An electron in an island with two mirror planes and 15 facets

In nm, the crystal is cut out by z ≥ 0, x + y ≤ 3, x + z ≤ 3, y + z ≤ 3, x + y + z ≤ 4 and y + 2z ≤ 5, with their images under sign changes of x and y. Bound the lowest eigenvalue λ of the continuum −∇² with hard walls, and the confinement energy 38.1λ/m meV for an effective mass of m = 0.067 electron masses.

Bounds are rounded outwards (lower ones down, upper ones up). Gaps, percentages and energies in meV come from the printed bounds.

facet | copies | corners | area | distance from (0, 0, 3/2) | copies×area/distance
z = 0 | 1 | (0, −3, 0), (3, 0, 0), (0, 3, 0), (−3, 0, 0) | 18 | 3/2 | 12
x + y = 3 | 4 | (3, 0, 0), (0, 3, 0), (1, 2, 1), (2, 1, 1) | 2√2 | 3√2/2 | 16/3
x + z = 3 | 2 | (2, −1, 1), (3, 0, 0), (2, 1, 1), (1, 1, 2), (1/2, 0, 5/2), (1, −1, 2) | 7√2/2 | 3√2/4 | 28/3
y + z = 3 | 2 | (−1, 2, 1), (−1, 1, 2), (1, 1, 2), (1, 2, 1), (0, 3, 0) | 3√2 | 3√2/4 | 8
x + y + z = 4 | 4 | (2, 1, 1), (1, 2, 1), (1, 1, 2) | √3/2 | 5√3/6 | 12/5
y + 2z = 5 | 2 | (−1/2, 0, 5/2), (1/2, 0, 5/2), (1, 1, 2), (−1, 1, 2) | 3√5/4 | 2√5/5 | 15/4

The volume is 9 + 8 + 7/2 + 3 + 5/3 + 1 = 157/6, and a ball of that volume has a lower level (Faber–Krahn), so λ ≥ 2.909. A trial state that is constant on scaled copies of the surface gives λ ≤ π²Σ(area/distance)/(3×volume) ≈ π²×40.817/(3×26.167), at most 5.132.

The section at height z has the area S = 18 − 4z² for 0 ≤ z ≤ 1, 28 − 16z + 2z² for 1 ≤ z ≤ 2 and 60 − 44z + 8z² for 2 ≤ z ≤ 5/2. By Faber–Krahn in the plane it costs at least V = (2.4048255…)²π/S, so the lowest level of −f″ + Vf is a lower bound. With each slab's least V, integrate −f″ + Vf = 3.35f downwards from f(5/2) = 0:

down to z | largest S | V ≥ | −f′/f
2.4 | 0.4800 | 37.8 | 11.1
2.3 | 1.120 | 16.2 | 5.98
2.2 | 1.920 | 9.46 | 4.15
2.1 | 2.880 | 6.30 | 3.15
2 | 4.000 | 4.54 | 2.49
1.9 | 4.820 | 3.76 | 2.02
1.8 | 5.680 | 3.19 | 1.67
1.7 | 6.580 | 2.76 | 1.38
1.6 | 7.520 | 2.41 | 1.13
1.5 | 8.500 | 2.13 | 0.904
1.4 | 9.520 | 1.90 | 0.695
1.3 | 10.58 | 1.71 | 0.496
1.2 | 11.68 | 1.55 | 0.300
1.1 | 12.82 | 1.41 | 0.102
1 | 14.00 | 1.29 | −0.105
0.9 | 14.76 | 1.23 | −0.322
0.8 | 15.44 | 1.17 | −0.559
0.7 | 16.04 | 1.13 | −0.830
0.6 | 16.56 | 1.09 | −1.15
0.5 | 17.00 | 1.06 | −1.57
0.4 | 17.36 | 1.04 | −2.14
0.3 | 17.64 | 1.02 | −3.02
0.2 | 17.84 | 1.01 | −4.69
0.1 | 17.96 | 1.01 | −9.34
0 | 18.00 | 1.00 | −162

With no node, λ ≥ 3.35. Among states even under x → −x and y → −y, Liu's Crouzeix–Raviart bound (8478 faces) puts the first two levels above 3.56 and 7.36. Given the second, Lehmann–Goerisch turns each Ritz upper bound into a lower one, here with polynomials on 67 tetrahedra:

degree | functions | lower | upper | gap/upper | time
2 | 70 | 3.82 | 4.03 | 5.2% | 20 ms
3 | 256 | 3.9255 | 3.9333 | 0.20% | 50 ms
4 | 632 | 3.9289 | 3.9307 | 0.046% | 0.1 s
6 | 2222 | 3.92977 | 3.93005 | 0.0071% | 0.5 s

With 3.92977 ≤ λ ≤ 3.93005, the energy is 2234.69 to 2234.85 meV, of which Faber–Krahn proves 74% and the slices 85%. The lowest level that is odd under x → −x lies in [6.5195, 6.5239], by the same method, so it is 1472.5 to 1475.2 meV higher. The lowest level that is odd under y → −y lies in [6.5319, 6.5369], by the same method, so it is 1479.5 to 1482.6 meV higher.